Bounds on the charge dispersion of a superconducting island with Josephson energy 8 cos φ − 3 cos 3φ

A superconducting island has H = 4(n − g)² + V in units of its charging energy e²/2C, with V = 8 cos φ − 3 cos 3φ. The phase φ has period 2π, and n = −i d/dφ counts Cooper pairs, with no cut-off. The offset charge is g. V has local minima of −7.79 at φ ≈ ±2.33; a local minimum of 5.00 at φ = 0; a local maximum of −5.00 at φ = π; local maxima of 7.79 at φ ≈ ±0.813. Bound the charge dispersion, Δ, which is the ground energy at g = ½ minus that at g = 0.

Bounds, including derived ones, are rounded outwards (lower ones down, upper ones up). The relative width of Δ's interval comes from the printed numbers.

Gauging g away makes ψ periodic at g = 0 and antiperiodic at g = ½. Let E₀ be the lowest periodic level, and E₊ and E₋ the lowest even and odd antiperiodic ones, so that Δ = min(E₊, E₋) − E₀. In z = cos φ, V = −12z³ + 17z. Each of these states has the sign of a known function G, so μₜ = ∫zᵗ Gψ dφ are moments of a positive measure (Handy and Bessis). Write (H − E)Gh = GR, with primes for d/dz. Then ∫GRψ = 0 for h = zᵗ is their recursion, and their Hankel minors are nonnegative.
For E₀, with G = 1 and μ₀ = 1:
  R = (4z² − 4)h″ + 4zh′ + (−12z³ + 17z − E)h
  −12μₜ₊₃ + 17μₜ₊₁ + [4t² − E]μₜ − 4t(t − 1)μₜ₋₂ = 0
  μ₃ = (−E + 17μ₁)/12
  μ₄ = (4μ₁ − Eμ₁ + 17μ₂)/12
  μ₅ = (−96 − 17E + 289μ₁ + 192μ₂ − 12Eμ₂)/144
  μ₂μ₄ − μ₃² = (−E² + 34Eμ₁ − 289μ₁² + 48μ₁μ₂ − 12Eμ₁μ₂ + 204μ₂²)/144 ≥ 0
For E₊, with G = cos(φ/2) and μ₀ = 1:
  R = (4z² − 4)h″ + (8z − 4)h′ + (−12z³ + 17z + 1 − E)h
  −12μₜ₊₃ + 17μₜ₊₁ + [(2t + 1)² − E]μₜ − 4tμₜ₋₁ − 4t(t − 1)μₜ₋₂ = 0
  μ₃ = (1 − E + 17μ₁)/12
  μ₄ = (−4 + 9μ₁ − Eμ₁ + 17μ₂)/12
  μ₅ = (−79 − 17E + 193μ₁ + 300μ₂ − 12Eμ₂)/144
  μ₂μ₄ − μ₃² = (−1 + 2E − E² − 34μ₁ + 34Eμ₁ − 48μ₂ − 289μ₁² + 108μ₁μ₂ − 12Eμ₁μ₂ + 204μ₂²)/144 ≥ 0
For E₋, with G = sin(φ/2) and μ₀ = 1:
  R = (4z² − 4)h″ + (8z + 4)h′ + (−12z³ + 17z + 1 − E)h
  −12μₜ₊₃ + 17μₜ₊₁ + [(2t + 1)² − E]μₜ + 4tμₜ₋₁ − 4t(t − 1)μₜ₋₂ = 0
  μ₃ = (1 − E + 17μ₁)/12
  μ₄ = (4 + 9μ₁ − Eμ₁ + 17μ₂)/12
  μ₅ = (−79 − 17E + 385μ₁ + 300μ₂ − 12Eμ₂)/144
  μ₂μ₄ − μ₃² = (−1 + 2E − E² − 34μ₁ + 34Eμ₁ + 48μ₂ − 289μ₁² + 108μ₁μ₂ − 12Eμ₁μ₂ + 204μ₂²)/144 ≥ 0

An h with R > 0 contradicts this, and so excludes E. For G = 1 and E = −4.175,
  h = −z⁷ + 1.2z⁶ + 4.5z⁵ − 15.8z⁴ + 13.2z³ + 29.7z² − 79.52z + 56.946
  h′ = −7z⁶ + 7.2z⁵ + 22.5z⁴ − 63.2z³ + 39.6z² + 59.4z − 79.52
  h″ = −42z⁵ + 36z⁴ + 90z³ − 189.6z² + 79.2z + 59.4
  R = 12z¹⁰ − 14.4z⁹ − 71z⁸ + 9.825z⁷ + 95.91z⁶ + 11.7875z⁵ − 42.525z⁴ − 8.142z³ + 5.7575z² + 1.206z + 0.14955
R is positive for −1 < z < 1. As h > 0 too, the local energy E + R/h exceeds E, and E₀ > −4.175 (Barta).
For G = 1 and E = −4.17,
  h = z⁷ − z⁶ − 4.17z⁵ + 14.4z⁴ − 12z³ − 27.1z² + 72.8z − 51.96
  h′ = 7z⁶ − 6z⁵ − 20.85z⁴ + 57.6z³ − 36z² − 54.2z + 72.8
  h″ = 42z⁵ − 30z⁴ − 83.4z³ + 172.8z² − 72z − 54.2
  R = −12z¹⁰ + 12z⁹ + 67.04z⁸ + 10.37z⁷ − 75.06z⁶ − 32.3889z⁵ + 24.048z⁴ + 14.38z³ − 0.207z² − 0.544z + 0.1268
R is positive for −1 < z < 1, with minimum 0.024 at z ≈ −0.832. Here h < 0, so the local energy E + R/h is below E, and E₀ < −4.17.
For G = sin(φ/2) and E = −4.15,
  h = −z⁷ + 3z⁶ + 3z⁵ − 24z⁴ + 37z³ + 25.6z² − 136.56z + 145.9
  h′ = −7z⁶ + 18z⁵ + 15z⁴ − 96z³ + 111z² + 51.2z − 136.56
  h″ = −42z⁵ + 90z⁴ + 60z³ − 288z² + 222z + 51.2
  R = 12z¹⁰ − 36z⁹ − 53z⁸ + 109.85z⁷ + 98.45z⁶ − 99.75z⁵ − 75.88z⁴ + 26.95z³ + 20.72z² + 1.336z + 0.345
R is positive for −1 < z < 1, with minimum 0.12 at z ≈ −0.661. Also h > 0, so E₋ > −4.15.
For G = sin(φ/2) and E = −4.145,
  h = z⁷ − 3z⁶ − 3z⁵ + 24z⁴ − 37z³ − 25.56z² + 136.8z − 145.8
  h′ = 7z⁶ − 18z⁵ − 15z⁴ + 96z³ − 111z² − 51.12z + 136.8
  h″ = 42z⁵ − 90z⁴ − 60z³ + 288z² − 222z − 51.12
  R = −12z¹⁰ + 36z⁹ + 53z⁸ − 109.855z⁷ − 98.435z⁶ + 99.285z⁵ + 72.88z⁴ − 27.285z³ − 15.3462z² + 3.156z + 1.539
R is positive for −1 < z < 1, with minimum 0.19 at z ≈ −0.360. Here h < 0, so the local energy E + R/h is below E, and E₋ < −4.145.
Together these prove 0.02 < E₋ − E₀ < 0.03. The table has the best bounds found as more moments are used, each with an exactly checked h. Diagonalization guides the search for E.

moments up to | E₀ | E₊ | E₋ | Δ | seconds
z⁴ | [−6.5, 0.1] | [−2.5, 8.1] | [−6.4, −2.0] | ≤ 4.5 | 0.09
z⁶ | [−5.0, −2.9] | [0.4, 3.5] | [−4.41, −3.5] | ≤ 1.5 | 0.1
z⁸ | [−4.24, −4.10] | [1.445, 1.504] | [−4.195, −4.109] | ≤ 0.131 | 0.1
z¹⁰ | [−4.1742, −4.1710] | [1.476, 1.4855] | [−4.14806, −4.14722] | [0.02294, 0.02698] | 0.2
z¹² | [−4.17280, −4.17247] | [1.48103, 1.48137] | [−4.147679, −4.14758] | [0.024791, 0.025220] | 0.2
z¹⁶ | [−4.17263638, −4.17263629] | [1.48118204, 1.48118220] | [−4.14763623, −4.14763621] | [0.02500006, 0.02500017] | 0.3

The last interval for Δ has a width of 4.4×10⁻⁶ times its midpoint. At g = ½ the ground state is odd about φ = 0 in this gauge, and the first excitation energy lies in [5.62881825, 5.62881843].

The same method gives Δ as the capacitance is scaled, with V and the unit of energy kept.

factor | Δ
0.5 | [0.25646, 0.25657]
1 | [0.02500006, 0.02500017]
2 | [0.00108357, 0.00108441]
3 | [0.0001078552, 0.0001078572]